Certifying the spin gap of 1,4-dihydropyrazine in the Pariser–Parr–Pople model

The molecule is C₄H₆N₂, with the SMILES C1=CNC=CN1. Its six heavy atoms, numbered in that order, have one π orbital each, and the six bonds are 1–2–3–4–5–6 and 1–6. The Hamiltonian is H = −t Σ hᵢⱼ + Σ εᵢnᵢ + U Σ nᵢ↑nᵢ↓ + Σ Vᵢⱼ(nᵢ − zᵢ)(nⱼ − zⱼ), where hᵢⱼ = Σσ (c†ᵢσ cⱼσ + h.c.) hops along a bond. Here t = 2.4 eV and U = 11.26 eV. The site energy εᵢ is −10 eV on nitrogens 3 and 6, and 0 elsewhere. The core charge zᵢ is 2 on atoms 3 and 6, and 1 elsewhere. The geometry is idealized as flat, with bonds of 1.4 Å and regular rings. The last sum has each pair of atoms once. At r Å apart, Vᵢⱼ is Ohno's form U/√(1 + (Ur/14.4)²) rounded to 0.01 eV, which at the shortest distances gives 7.59 eV at 1.40 Å, 5.25 eV at 2.425 Å and 4.68 eV at 2.80 Å.

For eight π electrons in this finite lattice model, E(S) is the lowest energy with total spin S. Which spin lies lowest, and by how much?

Bounds are rounded outwards (lower ones down, upper ones up). Gaps and percentages come from the rounded numbers.

The Hückel levels are −11.295, −10.868, −2.400, −1.105, 2.400 and 3.268 eV, so eight free electrons close a shell below a gap of 3.505 eV. Atom by atom, the frontier orbitals are (0.47, 0.47, −0.25, 0.47, 0.47, −0.25) at −1.105 eV and (0.50, −0.50, 0, 0.50, −0.50, 0) at 2.400 eV.

S | multiplets | free electrons | E(S) ≤ (numerical eigenvector)
0 | 105 | −51.34 | −27.913
1 | 105 | −47.83 | −27.270
2 | 15 | −42.16 | −22.529

The trial states suggest Δ = E(1) − E(0) ≈ 0.643 eV, but a positive lower bound on Δ needs a lower bound on E(1) above −27.913 eV. We minimize ⟨H⟩ over moments for which ⟨A†B⟩ is a positive semidefinite matrix, and verify the dual solution in interval arithmetic. The sector enters as ⟨A†Z⟩ = 0 for Z = Σnᵢ − 8 and the total Sᶻ − S and S⁺, which annihilate a multiplet's top state. Operators that lead to an impossible sector are set to annihilate the state. Moments are averaged over the four permutations of the atoms that preserve H. Rung 0 draws A and B from 1, cᵢσ, nᵢ, nᵢ↑nᵢ↓, cᵢ↑cᵢ↓ and the spins Sᵢ, and each later rung adds a family, all together with adjoints, spin-rotated images and i ↔ j.

rung | added | moments | seconds | E(0) ≥ | E(1) ≥ | Δ ≥ | Δ ≤
0 | – | 42 and 72 | 0.2 | −31.286 | −30.473 | −2.560 | 4.016
1 | nᵢ↓cᵢ↑ on the 6 atoms | 56 and 100 | 0.3 | −30.387 | −29.666 | −1.753 | 3.117
2 | c†c and cc on all 15 pairs (the D, Q and G conditions) | 153 and 340 | 1.6 | −27.948 | −27.288 | 0.625 | 0.678
3 | Sᶻᵢcⱼ↑ + S⁻ᵢcⱼ↓ on the 6 bonds | 182 and 398 | 1.9 | −27.948 | −27.288 | 0.625 | 0.678
4 | nᵢcⱼ↑ on the 6 bonds | 232 and 501 | 2.5 | −27.948 | −27.288 | 0.625 | 0.678
5 | c†ⱼ↓cᵢ↑cᵢ↓ on the 6 bonds | 300 and 637 | 3.2 | −27.948 | −27.287 | 0.626 | 0.678
6 | Sᶻᵢcₖ↑ + S⁻ᵢcₖ↓ on the 6 pairs i, k two bonds apart | 374 and 806 | 5.9 | −27.947 | −27.286 | 0.627 | 0.677
7 | the spin-½ parts of c†cc, one factor per atom, on the 6 connected triples | 647 and 1429 | 28 | −27.927 | −27.275 | 0.638 | 0.657

Rung 2 is the first to prove Δ > 0, and the last bracket is 3.0% as wide as the expected gap. For the other spins, a certified diagonalization gives E(2) ≥ −22.530 eV. So the ground state is a singlet, and these bounds put every other spin at least 0.638 eV higher. Here the sectors are small enough for verified Cholesky factorizations of H − E. With the numerical eigenvectors they give −27.9131 ≤ E(0) ≤ −27.9130 eV and −27.2703 ≤ E(1) ≤ −27.2702 eV, so 0.6427 ≤ Δ ≤ 0.6429 eV. The differences of each rung's two lower bounds, 0.721, 0.660, 0.660, 0.660, 0.661, 0.661 and 0.652 eV from rung 1 on, are only estimates. At rung 7, a rotation-invariant mixture with only ⟨S²⟩ ≥ 2 has 647 moments and gives E(1) ≥ −27.338 eV, a loss of 0.063 eV. Keeping Sᶻ = 1 but dropping the condition on S⁺ gives −27.275 eV, with no loss at these digits.

Some uncertified moments at rung 7, beside the symmetry-averaged trial states', are:

moment | S = 0, optimum | S = 0, trial | S = 1, optimum | S = 1, trial
⟨Sᶻ₁⟩ | 0.000 | 0.000 | 0.183 | 0.183
⟨Sᶻ₃⟩ | 0.000 | 0.000 | 0.135 | 0.135
⟨h₁₂⟩ | 1.603 | 1.609 | 0.980 | 0.981
⟨h₁₆⟩ | 0.613 | 0.611 | 0.926 | 0.927
electrons per orbital at −2.400 | 1.940 | 1.940 | 1.942 | 1.943
electrons per orbital at −1.105 | 1.872 | 1.878 | 1.219 | 1.219
electrons per orbital at 2.400 | 0.117 | 0.110 | 0.988 | 0.988
electrons per orbital at 3.268 | 0.203 | 0.200 | 0.210 | 0.209